How many s, p, d, f and g electrons does the nobelium atom have?

The nobelium atom has 102 electrons and a fixed nucleus, with H = Σᵢ(−½∇ᵢ² − 102/rᵢ) + W (continuum, nonrelativistic, atomic units), where W sums 1/rᵢⱼ over 5151 pairs. Let n count the electrons with orbital angular momentum l. Bound ⟨n⟩ in an exact ground state, of energy E.

Bounds are rounded outwards (lower ones down, upper ones up). The gap and percentages come from the printed numbers.

The Hartree–Fock determinant [Rn] 5f¹⁴ 7s² ¹S gives E ≤ −32789. So for any number t, a lower bound L on H + tn gives, in the ground state, t⟨n⟩ ≥ L − E ≥ L + 32789. Smearing the 102 electrons to Gaussians of width s lowers their repulsion, and their difference from a screening charge (charges q shaped like exp(−r²/a²)) has a positive Coulomb energy. Dropping that square gives Onsager's inequality W ≥ Σᵢu(rᵢ) − D, with u(r) = maxₛ[Σq erf(r/√(a² + s²))/r − 1/(√(2π)s)] and D = ΣΣqq′/√(π(a² + a′²)). That leaves independent electrons, whose lowest levels we add up. At t = 0, (q, a) = (3.9, 0.021), (15.3, 0.077), (38.7, 0.23), (41.7, 0.77) gives D ≤ 12770.65 (the unrounded sum of self-energies near 289, 1213, 2598, 901 and cross terms near 844, 737, 238, 2755, 930, 2266). At a few radii, with one term for each Gaussian and the smeared electron's self-energy last, adding the terms as rounded:

r | best s | u(r) | screened charge 102 − ru
0.01 | 0.011 | 175 + 221 + 190 + 61 − 36 = 611 | 95.9
0.03 | 0.016 | 116 + 209 + 188 + 61 − 25 = 549 | 85.5
0.1 | 0.034 | 39.0 + 138.8 + 176.9 + 60.7 − 11.7 = 403.7 | 61.6
0.3 | 0.081 | 13.0 + 51.0 + 118.4 + 57.9 − 4.9 = 235.4 | 31.4
1 | 0.27 | 3.90 + 15.30 + 38.70 + 38.24 − 1.48 = 94.66 | 7.3
3 | 1.2 | 1.30 + 5.10 + 12.89 + 13.86 − 0.33 = 32.82 | 3.5
10 | 4.2 | 0.390 + 1.529 + 3.867 + 4.166 − 0.095 = 9.857 | 3.4

Lower bounds on the filled levels of −½∇² − 102/r + u are 1s² −4606.58, 2s² −820.73, 2p⁶ −798.78, 3s² −215.30, 3p⁶ −203.84, 3d¹⁰ −181.92, 4s² −57.71, 4p⁶ −52.13, 4d¹⁰ −41.53, 4f¹⁴ −26.62, 5s² −13.02, 5p⁶ −10.66, 5d¹⁰ −6.40, 6s² −2.05, 6p⁶ −1.48, 5f¹⁴ −1.24, 6d² −0.76, so E ≥ −20522.18 − 12770.65 ≥ −33293. That gap, 504 or 1.5% of the upper bound's size, gets divided by t, so t can't be small, while a large t distorts the atom.

The term tn shifts every level of one l by t, so t > 0 bounds the count from below and t < 0 from above. Each time the screening is refitted and the levels are refilled. An l that the determinant leaves empty is only lowered. The table has the best t of a round series, and, if that gives information, a smaller and a larger one.

l | t | L | count
s | 150 | −32247 | ≥ 3.6
s | 300 | −31504 | ≥ 4.2
s | 700 | −29904 | ≥ 4.1
s | −20 | −33845 | ≤ 52.8
s | −50 | −35157 | ≤ 47.4
s | −100 | −37868 | ≤ 50.8
p | 100 | −31665 | ≥ 11.2
p | 200 | −30465 | ≥ 11.6
p | 500 | −28518 | ≥ 8.5
p | −20 | −34195 | ≤ 70.3
p | −50 | −35960 | ≤ 63.5
p | −100 | −39421 | ≤ 66.4
d | 20 | −32811 | ≥ −1.1 (no information)
d | 50 | −32217 | ≥ 11.4
d | 100 | −31699 | ≥ 10.9
d | −20 | −34308 | ≤ 76.0
d | −50 | −36164 | ≤ 67.5
d | −100 | −39857 | ≤ 70.7
f | 20 | −32980 | ≥ −9.6 (no information)
f | 50 | −32708 | ≥ 1.6
f | 100 | −32708 | ≥ 0.8
f | −30 | −34699 | ≤ 63.7
f | −70 | −37019 | ≤ 60.5
f | −150 | −42790 | ≤ 66.7
g | −20 | −33770 | ≤ 49.1
g | −50 | −35052 | ≤ 45.3
g | −100 | −38002 | ≤ 52.2

With the s levels raised by 300, (q, a) = (3.9, 0.021), (15.7, 0.079), (37.8, 0.24), (41.6, 0.82) gives D ≤ 12131.24 and, per electron, the lower bounds 1s² −4322.17, 2p⁶ −812.74, 2s² −534.20, 3p⁶ −214.31, 3d¹⁰ −193.00, 4p⁶ −58.64, 4d¹⁰ −48.24, 4f¹⁴ −33.73, 5p⁶ −14.02, 5d¹⁰ −9.58, 5f¹⁴ −3.88, 6p⁶ −2.34, 6d¹⁰ −1.24, so H + tn ≥ −19372.18 − 12131.24 ≥ −31504. Compared with t = 0, the filling has 8 more in 6d, with 2 fewer in 3s, 2 fewer in 4s, 2 fewer in 5s and 2 fewer in 6s. Hence the s count is ≥ (−31504 + 32789)/300 ≥ 4.2.

With the p levels lowered by 50, (q, a) = (4.6, 0.023), (19.1, 0.09), (42.6, 0.28), (29.1, 2.1) gives D ≤ 10737.20 and, per electron, the lower bounds 1s² −4635.15, 2p⁶ −876.14, 2s² −848.03, 3p⁶ −280.05, 3s² −241.51, 3d¹⁰ −208.29, 4p⁶ −126.39, 4s² −81.93, 5p⁶ −81.39, 4d¹⁰ −65.96, 6p⁶ −64.43, 7p⁶ −56.60, 8p⁶ −53.00, 9p⁶ −51.58, 4f¹⁴ −51.38, 10p⁶ −51.00, 11p⁶ −50.70, so H + tn ≥ −25222.74 − 10737.20 ≥ −35960. Compared with t = 0, the filling has 6 more in 7p, 6 more in 8p, 6 more in 9p, 6 more in 10p and 6 more in 11p, with 2 fewer in 5s, 10 fewer in 5d, 14 fewer in 5f, 2 fewer in 6s and 2 fewer in 6d. Hence the p count is ≤ (−35960 + 32789)/(−50) ≤ 63.5.

With the f levels raised by 50, (q, a) = (4.6, 0.023), (20, 0.089), (36.1, 0.32), (39.2, 0.95) gives D ≤ 11330.36 and, per electron, the lower bounds 1s² −4634.75, 2s² −848.87, 2p⁶ −826.72, 3s² −241.41, 3p⁶ −230.20, 3d¹⁰ −209.01, 4s² −74.36, 4p⁶ −69.00, 4d¹⁰ −59.11, 5s² −20.55, 5p⁶ −18.04, 5d¹⁰ −13.45, 6s² −4.08, 6p⁶ −3.12, 6d¹⁰ −1.56, 7s² −0.92, 5g¹⁸ −0.77, so H + tn ≥ −21377.52 − 11330.36 ≥ −32708. Compared with t = 0, the filling has 18 more in 5g, 8 more in 6d and 2 more in 7s, with 14 fewer in 4f and 14 fewer in 5f. Hence the f count is ≥ (−32708 + 32789)/50 ≥ 1.6.

Taking the best rows, and that each count lies between 0 and 102:

l | determinant | certified
s | 2 + 2 + 2 + 2 + 2 + 2 + 2 | 4.2 to 47.4
p | 6 + 6 + 6 + 6 + 6 | 11.6 to 63.5
d | 10 + 10 + 10 | 11.4 to 67.5
f | 14 + 14 | 1.6 to 60.5
g | 0 | 0.0 to 45.3

The lower bounds account for 28.8 of the 102 electrons, or 28%. The table shows a positive mean count for s, p, d and f, and leaves that open for g.